A characteristic polynomial for hard-core bosons on a square pyramid

The bonds ⟨ij⟩ are 1–2, 1–4, 1–5, 2–3, 2–5, 3–4, 3–5, 4–5. N bosons, at most one to a site, have H = Σ [V nᵢnⱼ − t(bᵢ†bⱼ + bⱼ†bᵢ)]. Enclose the lowest eigenvalue E₀ for
  (a) N = 3; t = 1; V = −4
  (b) N = 3; t = 1; V = 1 on 1–2, 1–4, 2–3, 3–4 and 8 elsewhere
  (c) N = 3; t = 1; V = −1

Bounds are rounded outwards (lower ones down, upper ones up). Percentages come from the rounded numbers as printed.

(a) No off-diagonal element is positive, so by Perron–Frobenius some ground state is nonnegative and has every symmetry. Up to the site permutations (1 2 3 4) and (1 3), the amplitudes (with their weights) are ψ₁ on 11100 (4), ψ₂ on 11001 (4), ψ₃ on 10101 (2). The weight w counts the configurations that share an amplitude. H is symmetric for the squared norm Σ wψ², and ⟨H⟩ = Σ wψ(Hψ)/Σ wψ². On the amplitudes, H acts as
  (Hψ)₁ = −10ψ₁ − 2ψ₂ − ψ₃
  (Hψ)₂ = −2ψ₁ − 12ψ₂ − 2ψ₃
  (Hψ)₃ = −2ψ₁ − 4ψ₂ − 8ψ₃
The sums of the principal minors, size by size, are −10 − 12 − 8 = −30; 116 + 78 + 88 = 282; −840. So q(x) = det(x − H) = x³ + 30x² + 282x + 840.

Expand about a whole number just below the spectrum: q(−15 + u) = u³ − 15u² + 57u − 15. The roots u are real because H is Hermitian, and positive because the signs alternate. With cₖ the coefficient of uᵏ, Σ 1/u = −c₁/c₀ and Σ 1/u² = (c₁² − 2c₀c₂)/c₀², and each sum exceeds the term of the lowest root. Σ 1/u = 19/5 gives E₀ ≥ −14.7369 (Newton's step), and Σ 1/u² = (57² − 2·15·15)/15² gives E₀ ≥ −15 + 15/√2799 ≥ −14.7165. The quotient of the sums is a weighted mean of the roots, so E₀ ≤ −15 + 57·15/2799 ≤ −14.6945. The trial state ψ = (3, 5, 4) has Hψ = (−44, −74, −58) and ⟨H⟩ = (−528 − 1480 − 464)/(36 + 100 + 32) = −103/7 ≤ −14.7142.

Hence −14.7165 ≤ E₀ ≤ −14.7142, a gap of 0.085% of the trial energy's depth below the best unsymmetrized configuration (at −12). Numerically (uncertified) E₀ ≈ −14.71602, so the upper bound has 79% of the slack.

(b) Now
  (Hψ)₁ = −2ψ₂ − ψ₃
  (Hψ)₂ = −2ψ₁ + 17ψ₂ − 2ψ₃
  (Hψ)₃ = −2ψ₁ − 4ψ₂ + 16ψ₃
The minors add to 17 + 16 = 33; −4 − 2 + 264 = 258; −114. So q(x) = x³ − 33x² + 258x + 114.

Now q(−1 + u) = u³ − 36u² + 327u − 178. Σ 1/u = 327/178 gives E₀ ≥ −0.4557, and Σ 1/u² = (327² − 2·178·36)/178² gives E₀ ≥ −1 + 178/√94113 ≥ −0.4198. Their quotient gives E₀ ≤ −1 + 327·178/94113 ≤ −0.3815. The trial state ψ = (7, 1, 1) has Hψ = (−3, 1, −2) and ⟨H⟩ = (−84 + 4 − 4)/(196 + 4 + 2) = −42/101 ≤ −0.4158.

Hence −0.4198 ≤ E₀ ≤ −0.4158, a gap of 0.17% of the trial energy's depth below the best unsymmetrized configuration (at 2). Numerically E₀ ≈ −0.41911, so the upper bound has 83% of the slack.

(c) Now
  (Hψ)₁ = −4ψ₁ − 2ψ₂ − ψ₃
  (Hψ)₂ = −2ψ₁ − 3ψ₂ − 2ψ₃
  (Hψ)₃ = −2ψ₁ − 4ψ₂ − 2ψ₃
The minors add to −4 − 3 − 2 = −9; 8 + 6 − 2 = 12; 6. So q(x) = x³ + 9x² + 12x − 6.

Now q(−8 + u) = u³ − 15u² + 60u − 38. Σ 1/u = 30/19 gives E₀ ≥ −7.3667, and Σ 1/u² = (60² − 2·38·15)/38² gives E₀ ≥ −8 + 38/√2460 ≥ −7.2339. Their quotient gives E₀ ≤ −8 + 60·38/2460 ≤ −7.0731. The trial state ψ = (5, 5, 6) has Hψ = (−36, −37, −42) and ⟨H⟩ = (−720 − 740 − 504)/(100 + 100 + 72) = −491/68 ≤ −7.2205.

Hence −7.2339 ≤ E₀ ≤ −7.2205, a gap of 0.32% of the trial energy's depth below the best unsymmetrized configuration (at −3). Numerically E₀ ≈ −7.2239, so the lower bound has 75% of the slack.